From D towards DQG, one inequality at a time: trifluoroethylene (C₂HF₃), (4e, 4o)

The model geometry is planar Cs, with these bond lengths in Å: C1–F1 1.33; C1–C2 1.32; C2–F2 1.32; C2–F3 1.32; C1–H 1.08. Angles: F1–C1–C2 122°, F2–C2–C1 127°, F3–C2–C1 122°, H–C1–C2 123°. Dihedral: F1–C1–C2–F2 0°. H is the Coulomb Hamiltonian of 4 electrons in the 4 natural orbitals of a ¹A′ CASSCF/cc-pVDZ solution, with 18 inner orbitals (15 a′, 3 a″) kept full. This finite model is defined by its integrals in double precision, and its lower bounds say nothing about the continuum.

Orbitals (Cs labels; main atomic weights):
1 (a′): σ(C2–F2); F2 2p 69%, C2 2p 20%
2 (a″): π(C1–C2); C1 2p 50%, C2 2p 45%
3 (a″): π*(C1–C2); C2 2p 47%, C1 2p 45%
4 (a′): σ*(C2–F2); C2 2p 36%, F2 2p 22%, C2 2s 21%, non-valence 11%

The determinant Φ with occupations |2200⟩ lies at −374.5928 hartree. E is H's lowest singlet eigenvalue, in millihartree (mEh) from there, and −E will be called the correlation energy. Starting from the D lower bound, how much does each short violated inequality of type Q or G buy?

Energy bounds are rounded outwards (lower ones down, upper ones up). The gaps and percentages that follow come from the printed numbers.

⟨H⟩ is linear in the one- and two-electron density matrices (the moments), so its minimum under conditions that every state obeys is a lower bound, here certified in interval arithmetic. The minimizing moments are called the optimum. With annihilators a, occupations n = a†a and their total N, ⟨B†B⟩ ≥ 0 for any linear combination B of monomials aa (D), a†a† (Q) or a†a (G). The moments are spin-invariant, and obey the sum rules ⟨X(N − 4)⟩ = ⟨XS_z⟩ = 0 for X = 1 or a†a.

Full CI (12 ¹A′ functions) gives a state Ψ with the leading weights |2200⟩ 0.951, |2020⟩ 0.038, |0202⟩ 0.0096, |1111⟩ 0.00090, |0022⟩ 0.00039 and occupations 1.979, 1.923, 0.077, 0.021. Ψ proves E ≤ −53.983 and is numerically exact, so a lower bound's gap to that is its own slack. D gives E ≥ −732.4, a gap of 1257% of the correlation energy, and DQG gives E ≥ −55.486 (2.8%, in 0.06 s). Each step below finds a few monomials that expose a violation in the last optimum, imposes the condition on all their combinations (a small block of its matrix), and minimizes again. Progress is given as a share of the way from D to DQG. Moments are uncertified, and those of the D optimum include the occupations 1.958, 1.890, 0.110, 0.042.

Step 1. The optimum violates Q on orbital 1 [σ(C2–F2)]. For B = a†₁↑a†₁↓, B†B = (1−n₁↑)(1−n₁↓) = 1 − n₁↑ − n₁↓ + n₁↑n₁↓ has the mean 0.010 in Ψ, but −0.958 in that optimum. Then E ≥ −191.3, up by 541.1, and 80% of the way.

Step 2. The optimum violates Q on orbitals 1 [σ(C2–F2)] and 2 [π(C1–C2)]. Take B₁ = a†₁↑a†₁↓ and B₂ = a†₂↑a†₂↓.
rounded mean of | Ψ | after step 1
B₁†B₁ = (1−n₁↑)(1−n₁↓) = 1 − n₁↑ − n₁↓ + n₁↑n₁↓ | 0.010 | 0.000
B₂†B₂ = (1−n₂↑)(1−n₂↓) = 1 − n₂↑ − n₂↓ + n₂↑n₂↓ | 0.038 | −0.009
B₁†B₂ = a₁↓a₁↑a†₂↑a†₂↓ = a†₂↑a†₂↓a₁↓a₁↑ | 0.001 | −0.861
The last column's −0.009 for B₂ is already impossible, and the cross term makes it worse. For B = B₁ + B₂, ⟨B†B⟩ = 0.000 − 0.009 − 2×0.861 = −1.731, against 0.050 in Ψ. Then E ≥ −184.4, up by 6.9, and 81% of the way.

Step 3. The optimum violates Q on orbitals 1 [σ(C2–F2)] and 4 [σ*(C2–F2)]. Take B₁ = a†₁↑a†₁↓ and B₂ = a†₁↑a†₄↓.
rounded mean of | Ψ | after step 2
B₁†B₁ = (1−n₁↑)(1−n₁↓) = 1 − n₁↑ − n₁↓ + n₁↑n₁↓ | 0.010 | 0.000
B₂†B₂ = (1−n₁↑)(1−n₄↓) = 1 − n₁↑ − n₄↓ + n₁↑n₄↓ | 0.000 | −0.020
B₁†B₂ = −(1 − n₁↑)a†₄↓a₁↓ | 0.000 | 0.155
The last column's −0.020 for B₂ is already impossible, and the cross term makes it worse. For B = B₁ − B₂, ⟨B†B⟩ = 0.000 − 0.020 − 2×0.155 = −0.330, against 0.010 in Ψ. Then E ≥ −131.9, up by 52.5, and 89% of the way.

Step 4. The optimum violates G on orbitals 1 [σ(C2–F2)], 2 [π(C1–C2)] and 3 [π*(C1–C2)]. Take B₁ = a†₁↑a₃↓ and B₂ = a†₁↑a₂↓.
rounded mean of | Ψ | after step 3
B₁†B₁ = (1−n₁↑)n₃↓ = n₃↓ − n₁↑n₃↓ | 0.001 | 0.015
B₂†B₂ = (1−n₁↑)n₂↓ = n₂↓ − n₁↑n₂↓ | 0.010 | −0.015
B₁†B₂ = (1 − n₁↑)a†₃↓a₂↓ | 0.000 | −0.107
The last column's −0.015 for B₂ is already impossible, and the cross term makes it worse. For B = B₁ + B₂, ⟨B†B⟩ = 0.015 − 0.015 − 2×0.107 = −0.214, against 0.011 in Ψ. Then E ≥ −96.2, up by 35.7, and 94% of the way.

Step 5. The optimum violates G on orbitals 1 [σ(C2–F2)] and 2 [π(C1–C2)]. Take B₁ = a†₂↓a₁↓ and B₂ = a†₁↑a₂↑.
rounded mean of | Ψ | after step 4
B₁†B₁ = n₁↓(1−n₂↓) = n₁↓ − n₁↓n₂↓ | 0.038 | 0.011
B₂†B₂ = (1−n₁↑)n₂↑ = n₂↑ − n₁↑n₂↑ | 0.010 | 0.009
B₁†B₂ = a†₁↓a₂↓a†₁↑a₂↑ = a†₁↑a†₁↓a₂↓a₂↑ | 0.001 | −0.038
In the last column the cross term's size exceeds the Cauchy–Schwarz limit √(0.011×0.009) = 0.010. For B = B₁ + B₂, ⟨B†B⟩ = 0.011 + 0.009 − 2×0.038 = −0.056, against 0.050 in Ψ. Then E ≥ −96.0, up by 0.2, and 94% of the way.

Step 6. The optimum violates G on orbitals 2 [π(C1–C2)] and 3 [π*(C1–C2)]. Take B₁ = a†₃↓a₂↓ and B₂ = a†₂↑a₃↑.
rounded mean of | Ψ | after step 5
B₁†B₁ = n₂↓(1−n₃↓) = n₂↓ − n₂↓n₃↓ | 0.961 | 0.957
B₂†B₂ = (1−n₂↑)n₃↑ = n₃↑ − n₂↑n₃↑ | 0.038 | 0.035
B₁†B₂ = a†₂↓a₃↓a†₂↑a₃↑ = a†₂↑a†₂↓a₃↓a₃↑ | −0.191 | −0.245
In the last column the cross term's size exceeds the Cauchy–Schwarz limit √(0.957×0.035) = 0.183. For B = B₁ + 3B₂, ⟨B†B⟩ = 0.957 + 9×0.035 − 6×0.245 = −0.198, against 0.157 in Ψ. Then E ≥ −88.2, up by 7.8, and 95% of the way.

Step 7. The optimum violates G on orbitals 1 [σ(C2–F2)], 2 [π(C1–C2)], 3 [π*(C1–C2)] and 4 [σ*(C2–F2)]. Take B₁ = a†₃↑a₂↑, B₂ = a†₂↓a₃↓ and B₃ = a†₁↑a₄↑.
rounded mean of | Ψ | after step 6
B₁†B₁ = n₂↑(1−n₃↑) = n₂↑ − n₂↑n₃↑ | 0.961 | 0.959
B₂†B₂ = (1−n₂↓)n₃↓ = n₃↓ − n₂↓n₃↓ | 0.038 | 0.040
B₃†B₃ = (1−n₁↑)n₄↑ = n₄↑ − n₁↑n₄↑ | 0.010 | 0.026
B₁†B₂ = a†₂↑a₃↑a†₂↓a₃↓ = a†₂↑a†₂↓a₃↓a₃↑ | −0.191 | −0.195
B₁†B₃ = a†₂↑a₃↑a†₁↑a₄↑ = −a†₁↑a†₂↑a₄↑a₃↑ | 0.003 | 0.147
B₂†B₃ = a†₃↓a₂↓a†₁↑a₄↑ = −a†₁↑a†₃↓a₄↑a₂↓ | −0.001 | 0.005
For B = B₁ + 2B₂ − 2B₃, the last column gives ⟨B†B⟩ = 0.959 + 4×0.040 + 4×0.026 − 4×0.195 − 4×0.147 − 8×0.005 = −0.185, against 0.385 in Ψ. Then E ≥ −81.9, up by 6.3, and 96% of the way.

Step 8. The optimum violates Q on orbitals 1 [σ(C2–F2)] and 4 [σ*(C2–F2)]. Take B₁ = a†₄↑a†₄↓ and B₂ = a†₁↑a†₁↓.
rounded mean of | Ψ | after step 7
B₁†B₁ = (1−n₄↑)(1−n₄↓) = 1 − n₄↑ − n₄↓ + n₄↑n₄↓ | 0.989 | 0.982
B₂†B₂ = (1−n₁↑)(1−n₁↓) = 1 − n₁↑ − n₁↓ + n₁↑n₁↓ | 0.010 | 0.009
B₁†B₂ = a₄↓a₄↑a†₁↑a†₁↓ = a†₁↑a†₁↓a₄↓a₄↑ | −0.099 | −0.183
In the last column the cross term's size exceeds the Cauchy–Schwarz limit √(0.982×0.009) = 0.094. For B = B₁ + 4B₂, ⟨B†B⟩ = 0.982 + 16×0.009 − 8×0.183 = −0.338, against 0.357 in Ψ. Then E ≥ −78.4, up by 3.5, and 97% of the way.

Step 9. The optimum violates G on orbitals 1 [σ(C2–F2)], 2 [π(C1–C2)] and 4 [σ*(C2–F2)]. Take B₁ = a†₂↓a₄↓ and B₂ = a†₁↑a₂↑.
rounded mean of | Ψ | after step 8
B₁†B₁ = (1−n₂↓)n₄↓ = n₄↓ − n₂↓n₄↓ | 0.001 | 0.012
B₂†B₂ = (1−n₁↑)n₂↑ = n₂↑ − n₁↑n₂↑ | 0.010 | 0.011
B₁†B₂ = a†₄↓a₂↓a†₁↑a₂↑ = a†₁↑a†₄↓a₂↓a₂↑ | 0.000 | −0.029
In the last column the cross term's size exceeds the Cauchy–Schwarz limit √(0.012×0.011) = 0.011. For B = B₁ + B₂, ⟨B†B⟩ = 0.012 + 0.011 − 2×0.029 = −0.035, against 0.011 in Ψ. Then E ≥ −78.2, up by 0.2, and 97% of the way.

Step 10. The optimum violates Q on orbitals 1 [σ(C2–F2)], 2 [π(C1–C2)] and 3 [π*(C1–C2)]. Take B₁ = a†₁↑a†₂↓ and B₂ = a†₁↓a†₃↑.
rounded mean of | Ψ | after step 9
B₁†B₁ = (1−n₁↑)(1−n₂↓) = 1 − n₁↑ − n₂↓ + n₁↑n₂↓ | 0.001 | 0.012
B₂†B₂ = (1−n₁↓)(1−n₃↑) = 1 − n₁↓ − n₃↑ + n₁↓n₃↑ | 0.010 | 0.006
B₁†B₂ = a₂↓a₁↑a†₁↓a†₃↑ = a†₁↓a†₃↑a₂↓a₁↑ | 0.000 | −0.021
In the last column the cross term's size exceeds the Cauchy–Schwarz limit √(0.012×0.006) = 0.008. For B = B₁ + B₂, ⟨B†B⟩ = 0.012 + 0.006 − 2×0.021 = −0.024, against 0.011 in Ψ. Then E ≥ −75.7, up by 2.5, and 97% of the way.

Some later steps, taken in the same way:
step | type | the block's lowest eigenvalue | E ≥ | of the way | gap over −E
15 | Q | −0.0079 | −64.3 | 99% | 19%
20 | G | −0.0013 | −58.9 | 99.5% | 9.1%
30 | G | −0.00017 | −58.7 | 99.5% | 8.7%
32 | G | −0.000025 | −58.7 | 99.5% | 8.7%

At step 10, withdrawing the block of step 1, 2, 3, 4, 5, 6, 7, 8, 9 or 10 would cost under 0.1, under 0.1, 58.0, 0.8, 0.1, under 0.1, 9.3, 6.1, 0.1 or 2.5 mEh. After step 32 the search finds nothing more to add. After step 32, the whole matrices still have an eigenvalue of −0.0052 in Q and −0.029 in G.